A ground-state bootstrap for a spin-½ chain of period two with XXZ, XZ, ZZ and X terms

Each cell n ∈ ℤ has two spins ½, with Pauli matrices (Xₙ, Yₙ, Zₙ) and (X′ₙ, Y′ₙ, Z′ₙ), and

H = Σₙ [−X′ₙXₙ₊₁Z′ₙ₊₁ − 1.5 X′ₙZₙ₊₁ − Z′ₙZₙ₊₁ + Xₙ].

Without a trial state, bound ⟨X′ₙXₙ₊₁Z′ₙ₊₁⟩ and the energy per cell, e, in every translation-invariant ground state.

Bounds are rounded outwards (lower ones down, upper ones up). Widths and percentages come from the printed bounds.

A ground state is stationary and no local operator A can lower its energy, so ⟨[H, A]⟩ = 0 and ⟨A†[H, A]⟩ ≥ 0. For example,

[H, Xₙ] = 2i(−1.5X′ₙ₋₁Yₙ − Z′ₙ₋₁Yₙ),
[H, Zₙ] = 2i(−Yₙ + X′ₙ₋₁YₙZ′ₙ),
[H, X′ₙ] = 2i(−Y′ₙZₙ₊₁ − X′ₙ₋₁XₙY′ₙ),
[H, Z′ₙ] = 2i(1.5Y′ₙZₙ₊₁ + Y′ₙXₙ₊₁Z′ₙ₊₁).

A semidefinite program over locally translation-invariant density matrices on five spins (ordered 1, 1′, 2, …) gives only ⟨X′ₙXₙ₊₁Z′ₙ₊₁⟩ ≥ −1. Each line adds one equation, or the real part of one inequality, rescaled and with its strings translated to the origin. It was picked for its gain and brevity, from up to 12 violated ones tried at that step. Its value at the previous optimum and the program's new bound follow.
- A = X₂ + 2iX′₁Y₂: ⟨8X₁ − 15X′₁Z₂ − 2Z′₁Z₂ − 16X′₁X₂Z′₂⟩ ≤ −12 (was 16.00), and now ⟨X′ₙXₙ₊₁Z′ₙ₊₁⟩ ≥ −0.312.
- A = Y′₁ − 3Y′₁X₂: ⟨3X′₁Z₂ + 2Z′₁Z₂ − 12X′₁Z′₂ + 40X′₁X₂Z′₂ − 12X′₁X₂Z′₂X₃⟩ ≥ 0 (was −20.25), and now ⟨X′ₙXₙ₊₁Z′ₙ₊₁⟩ ≥ −0.223.
- A = 2X′₁Y₂ − 2iX′₁Z₂ − Z′₁Y₂: ⟨9X₁ − 4X′₁Z₂ − 2Z′₁Z₂ − 8X′₁Z′₂ + 2Z′₁Z′₂ − 2X′₁X₂X′₂ − 16X′₁X₂Z′₂ + 2Z′₁X₂Z′₂ − 2X′₁X₂X′₂X₃ − 8X′₁X₂Z′₂X₃⟩ ≤ −8 (was 0.85), and now ⟨X′ₙXₙ₊₁Z′ₙ₊₁⟩ ≥ −0.083.
- A = 2X₂ − 2X′₁Z₂ − Z′₁Z₂: ⟨6X₁ + 8Z₁Z′₁ + 3X′₁Z₂ + 6Z′₁Z₂ − 4X′₁X₂X′₂ + 16X′₁X₂Z′₂ + 4Z′₁X₂Z′₂ + 8X′₁X₂Y′₂Y₃⟩ ≥ 0 (was −6.40), and now ⟨X′ₙXₙ₊₁Z′ₙ₊₁⟩ ≥ −0.072.

Starting afresh from ⟨X′ₙXₙ₊₁Z′ₙ₊₁⟩ ≤ 1:
- A = Y′₁ − Z′₁Y₂ + 2iZ′₁Z₂: ⟨13X₁ − 2Z₁Z′₁ − 17X′₁Z₂ − 4Z′₁Z₂ − 4X′₁X₂Z′₂ − 2X′₁X₂Y′₂Y₃⟩ ≤ −20 (was −4.00), and now ⟨X′ₙXₙ₊₁Z′ₙ₊₁⟩ ≤ 0.947.
- A = X′₁Y₂: ⟨3X₁ − 2Z₁Z′₁ + 2X′₁Z₂ − 2X′₁X₂Y′₂Y₃⟩ = 0 (was −1.67), and now ⟨X′ₙXₙ₊₁Z′ₙ₊₁⟩ ≤ 0.830.
- A = Y₁Z′₁: ⟨2Z₁Z′₁ − 2X′₁Z₂ + 3Y₁Y′₁Z₂ + 3X′₁X₂Z′₂ + 2Z′₁X₂Z′₂ + 2Y₁Y′₁X₂Z′₂⟩ = 0 (was 1.23), and now ⟨X′ₙXₙ₊₁Z′ₙ₊₁⟩ ≤ 0.802.
- A = Z₁Y′₁X₂X′₂: ⟨Y₁Y′₁X₂X′₂ + Z₁Y′₁X₂Y′₂Z₃⟩ = 0 (was −0.75), and now ⟨X′ₙXₙ₊₁Z′ₙ₊₁⟩ ≤ 0.797.

Starting afresh from e ≤ 2.730:
- A = Y′₁ − iX′₁Z₂ + iZ′₁Z₂: ⟨4X₁ − 8X′₁Z₂ − 7Z′₁Z₂ − 2X′₁X₂X′₂ − 8X′₁X₂Z′₂ − 4Y′₁Y₂Z′₂ + 2Z′₁X₂Z′₂ + 4X′₁X₂Z₃⟩ ≤ −10 (was 23.35), and now e ≤ −0.277.
- A = X₂ + 2iZ′₁Y₂ + Z′₁Z₂: ⟨6X₁ − 3X′₁Z₂ − 6Z′₁Z₂⟩ ≤ −8 (was 3.97), and now e ≤ −1.103.
- A = 2X₂ + 2iX′₁Y₂ + iY′₁X₂: ⟨4X₁ − 14X′₁Z₂ − Z′₁Z₂ + 2X′₁X₂X′₂ − 10X′₁X₂Z′₂ + 4Y′₁Y₂Z′₂ − 2Z′₁X₂Z′₂ − 4X′₁X₂Z₃⟩ ≤ −12 (was 3.48), and now e ≤ −1.962.

The state may be averaged over complex conjugation and over the Pauli strings that commute with H, which settles many equations. With the remaining ones that fit the window (for single strings A within it), and the inequalities of all A on k adjacent spins, the bounds are as follows. Widths are those of e, relative to the estimate |e| ≈ 2.47433 from the trial state below.

spins | k | equations | ⟨X′ₙXₙ₊₁Z′ₙ₊₁⟩ | e | width / |e| | time
4 | 1 | 6 | −0.299 to 1 | −2.808 to 0.001 | 114% | 0.1 s
5 | 2 | 36 | 0.211 to 0.734 | −2.6634 to −2.234 | 17% | 0.6 s
6 | 3 | 88 | 0.429 to 0.554 | −2.522 to −2.417 | 4.2% | 11 s

A matrix-product state of bond dimension 32 has ⟨X′ₙXₙ₊₁Z′ₙ₊₁⟩ = 0.4920 and proves e ≤ −2.47433. On five spins:

conditions | ⟨X′ₙXₙ₊₁Z′ₙ₊₁⟩
equations only | −0.901 to 0.901
equations, k = 1 | −0.203 to 0.888
equations, k = 2 | 0.211 to 0.734
e ≤ −2.47433 only | 0.412 to 0.999
equations, k = 2, e ≤ −2.47433 | 0.478 to 0.734

On five spins positivity alone gives e ≥ −2.7300, and commutators raise that to −2.6634, closing about 26% of its gap to −2.47433. Without a trial state, the best bounds are 0.429 ≤ ⟨X′ₙXₙ₊₁Z′ₙ₊₁⟩ ≤ 0.554 and −2.522 ≤ e ≤ −2.417. They come from the first table's row for six spins. The programs' certificates are not printed.